Is there a gap in a qutrit chain with the moves 01 ↔ 02, 10 ↔ 20 and 12 ↔ 21?

Each site of an infinite chain has the states |0⟩, |1⟩, |2⟩, and H = Σhᵢ, where hᵢ acts on 2 consecutive sites as P₁ + P₂ + P₃ + 2P₄, with orthogonal projectors on
P₁: 3|01⟩ + 2|02⟩
P₂: |10⟩ − |20⟩
P₃: 2|12⟩ − |21⟩
P₄: |11⟩
Bound Δ, the infimum of the positive spectrum over all finite defects and domain walls between zero-energy states.

All bounds are rounded outwards (lower ones down, upper ones up). The percentage width comes from the printed bounds, as does the percentage after “at least”, which is rounded down.

The moves conserve the count N(1) + N(2). Up to period 3, the repeating patterns on which no term acts are 0 and 2.

Upper bounds. H maps a finite defect in such patterns only to other shapes and positions of it, and any positive level among these is at least Δ (z is the Bloch phase per step, tried at ±1). A search of hundreds of defects for low levels gave these examples:
- …000 1 000… and …000 2 000… form a closed class, which stays in place. On it 26H = [[31,−1], [−1,21]]. Here the lowest level is (26 − √26)/26 ≤ 0.8039.
- …222 1 222… only hops, in steps of 1. On it 5H = 5 − 2z − 2z⁻¹. At z = 1 this is 1/5.
- …000 11111 000… belongs to a closed class of 32 shapes, which stays in place. Here the lowest level is at most 0.1708.
- …222 000… reaches more than 1000 shapes. Keeping 3, 10, 40, 200, 1000 of them, always adding the narrowest neighbour (widths up to 2, 4, 6, 8, 10), and minimizing ⟨H²⟩/⟨H⟩, which ignores zero modes, gives Δ ≤ 0.294, 0.0389, 0.03269, 0.032408, 0.0323904.

On 3 sites, h₁+h₂ splits the strings on which it acts into connected classes:
001 002 (and 1 more with this spectrum): [[9,6], [6,4]]/13, eigenvalues 0, 1
010 020: [[31,−1], [−1,21]]/26, characteristic polynomial 26x² − 52x + 25, eigenvalues (26 − √26)/26, (26 + √26)/26
011 012 021 022: [[175,0,30,0], [0,97,−26,30], [30,−26,33,0], [0,30,0,20]]/65, characteristic polynomial 845x⁴ − 4225x³ + 5915x² − 2015x + 128, eigenvalues 0.0822, 0.377, 1.75, 2.79
101 102 201 202: [[31,12,−13,0], [12,21,0,−13], [−13,0,31,12], [0,−13,12,21]]/26, eigenvalues 0, 1 (×2), 2
110 120 210 220: [[25,−5,0,0], [−5,13,−4,0], [0,−4,7,−5], [0,0,−5,5]]/10, characteristic polynomial 10x⁴ − 50x³ + 75x² − 35x + 1, eigenvalues 0.0305, 0.856, 1.42, 2.69
111: 4
112 121 211: [[14,−2,0], [−2,5,−2], [0,−2,11]]/5, characteristic polynomial 25x³ − 150x² + 271x − 134, eigenvalues 0.805, 2.30, 2.90
122 212 221: [[4,−2,0], [−2,5,−2], [0,−2,1]]/5, eigenvalues 0, 3/5, 7/5

Lower bounds. Let εₘ be the least nonzero level of m consecutive terms with open ends. Terms more than 1 apart commute, so their products are ≥ 0, and ‖h‖ ≤ 2. Squaring the block and adding its translates, as Knabe did, then gives Δ ≥ (mεₘ − 2)/(m − 1), which no length below makes positive. More flexibly, a semidefinite program makes Σᵢⱼhᵢhⱼ/(m − |i − j|) − γΣhᵢ/m + Y⊗1 − 1⊗Y ≥ 0 on the block, where Y acts on the excited states of m − 1 terms, within each class of strings that they connect. Over all translates Y cancels and only distant products are missing, so H² ≥ γH and Δ ≥ γ.
m | largest matrix | εₘ ≥ | in the class of | unknowns in Y | γ | seconds
2 | 4 | 0.0305 | 110 | 4 | fails (≈ −0.41) | 0.02
3 | 8 | 0.0305 | 1100 | 41 | 0.0201 | 0.06
4 | 16 | 0.0305 | 11000 | 246 | 0.03180 | 0.2
5 | 32 | 0.0305 | 110000 | 1283 | 0.032361 | 0.9
6 | 64 | 0.0305 | 1100000 | 6575 | 0.0323876 | 32
7 | 128 | 0.0305 | 11000000 | – | not run | 0.3

What mattered at m = 5. Each version of that inequality is limited by a worst block state (uncertified), whose products at distance 0, 1, … add up to about the best γ, in units of its energy. With Y = 0 it has 43, 57, ≈0, ≈0, ≈0% of its energy on successive terms (averaged over degenerate states), whereas Y forces equal shares.
version | % of its energy in the leading parts of h | products by distance | γ
Y = 0 | P₂: 56, P₃: 27, P₄: 17 | 1.167, −1.417, ≈0, ≈0, ≈0 | none
no products beyond distance 1 | P₂: 49, P₃: 36, P₄: 15, the rest: <1 | 1.151, −1.214 | none
full | P₂: 52, P₃: 34, P₄: 14 | 1.1445, −1.1681, 0.0532, 0.0026, 0.0001 | 0.032361

So 0.0323876 ≤ Δ ≤ 0.0323904, a width of 0.0086% of the upper bound. The level ε₇ ≤ 0.0306, with 43, 57, ≈0, ≈0, ≈0, ≈0, ≈0% of its energy on successive terms (averaged over its degenerate states), lies at least 5.5% below Δ: the ends put it inside the bulk gap.